Lower bounds from smaller clusters, for a biexciton with hole mass 2 and electron masses 5 and 1 in a plane

Four point charges move in a continuous plane, with H = Σ pᵢ²/2mᵢ + Σᵢ<ⱼ qᵢqⱼ/rᵢⱼ and ħ = 1. Particles 1 to 4 have charges −1, +1, +1, −1 and masses 5, 2, 2, 1. E is the bottom of the spectrum, at zero total momentum, with identical particles symmetric in space. Labels such as 12 name groups of particles. Bound E by splitting H.

Bounds are rounded outwards (lower ones down, upper ones up). Gaps, and percentages of them, come from the printed numbers.

If H is split into pieces, E is at least the sum of their ground energies. An attraction −g/r with kinetic energy νk²/2, where the momentum k is conjugate to the separation, has the ground energy −2g²/ν. An isolated pair has ν = 1/mᵢ + 1/mⱼ:
attracting pairs | g | ν | energy alone
12, 13 | 1 | 0.7 | −20/7
24, 34 | 1 | 1.5 | −4/3

Drop the repulsions (14, 23) and divide each particle's kinetic energy equally among its attractions. Rounded down, the pairs get ν₁₂ = ν₁₃ = 0.35; ν₂₄ = ν₃₄ = 0.75, so E ≥ −2[2 × 1/0.35 + 2 × 1/0.75] ≥ −16.762. Better, particle 1 gives 0.5 to 12 and 0.5 to 13; 2 gives 0.9 to 12 and 0.1 to 24; 3 gives 0.9 to 13 and 0.1 to 34; 4 gives 0.5 to 24 and 0.5 to 34. Then ν₁₂ = ν₁₃ = ν₂₄ = ν₃₄ = 0.55, and E ≥ −2[4 × 1/0.55] ≥ −14.546.

At zero total momentum p₁ can be eliminated, and any combination Σcₙpₙ with cⱼ − cᵢ = 1 (and c₁ = 0) is conjugate to the separation of i and j. A semidefinite program picks
k₁₂ = p₂ + 0.204p₃ + 0.423p₄, ν₁₂ = 0.604
k₁₃ = 0.204p₂ + p₃ + 0.423p₄, ν₁₃ = 0.604
k₂₄ = −0.261p₂ + 0.099p₃ + 0.739p₄, ν₂₄ = 0.899
k₃₄ = 0.099p₂ − 0.261p₃ + 0.739p₄, ν₃₄ = 0.899
To three decimals, Σνk² is 0.699p₂² + 0.699p₃² + 1.198p₄² + 0.4p₂·p₃ + 0.4p₂·p₄ + 0.4p₃·p₄, and twice the kinetic energy is 0.7p₂² + 0.7p₃² + 1.2p₄² + 0.4p₂·p₃ + 0.4p₂·p₄ + 0.4p₃·p₄. Unrounded, the latter minus the former is positive semidefinite. So E ≥ −2[2 × 1/0.604 + 2 × 1/0.899] ≥ −11.072.

A triple can also keep part of a repulsion. Each takes a positive part of the kinetic form, which fixes its three ν (rounded here, with their shares of the isolated values; the rest of each is spent in triples that lack that pair). Its energy is at least inf (hφ)/φ for its Hamiltonian h and any φ > 0 (Barta). Here log φ is a polynomial of 255 terms in compactified distances, and Bernstein expansions verify the infimum. With optimized shares:
123: potential −0.67/r₁₂ − 0.67/r₁₃ + 0.8/r₂₃, with ν₁₂ = 0.4252 (61%), ν₁₃ = 0.4252 (61%), ν₂₃ = 0.3058 (31%). Its pair 12 alone would have −2.111, and the triple is above −2.1968.
124 (and likewise 134): potential −0.33/r₁₂ − 0.71/r₂₄ + 0.5/r₁₄, with ν₁₂ = 0.2588 (37%), ν₂₄ = 0.8188 (55%), ν₁₄ = 0.2431 (20%). Its pair 24 alone would have −1.231, and the triple is above −1.2516.
234: potential −0.29/r₂₄ − 0.29/r₃₄ + 0.2/r₂₃, with ν₂₄ = 0.4472 (30%), ν₃₄ = 0.4472 (30%), ν₂₃ = 0.0235 (2.4%). Its pair 24 alone would have −0.3761, and the triple is above −0.5982.
So E ≥ −2.1968 − 2 × 1.2516 − 0.5982 ≥ −5.299.

From above, 200 correlated Gaussians give E ≤ −4.599, in ball arithmetic. Relative to that energy:
pieces | E ≥ | gap | seconds
pairs, equal shares | −16.762 | 264% | –
pairs, tuned shares | −14.546 | 216% | –
pairs, mixed momenta | −11.072 | 141% | 0.03
triples | −5.299 | 15% | 150
Thus −5.299 ≤ E ≤ −4.599, from the row for triples. Triples close 89% of the gap that pairs leave.

The rest is uncertified. The triples' own trial energies add up to −5.226, so up to about 10% of their gap comes from bounding them, and the rest from the splitting. With the repulsions dropped, the best triples would give about −10.7. In the Gaussian state the repulsion is 1.65 (14) and 1.88 (23), or 55% of the pairs' gap of 6.473. Each triple's mean in that state exceeds its bound. The last column is the loss, relative to |E|, of the best splitting without that triple and its copies.
triple | mean | excess, over all copies | loss without it
123 | −2.0350 | 0.1618 | 27%
124 (×2) | −1.0541 | 0.3950 | 45%
234 | −0.4558 | 0.1424 | 5.2%

The relaxations' optimal ⟨1/r⟩, beside the Gaussian state's:
pairs | coupling | pairs' optimum | triples' optimum | Gaussians
12, 13 | −1 | 6.62 | 4.1 | 4.13
14 | +1 | dropped | 1.4 | 1.65
23 | +1 | dropped | 1.5 | 1.88
24, 34 | −1 | 4.45 | 2.5 | 2.23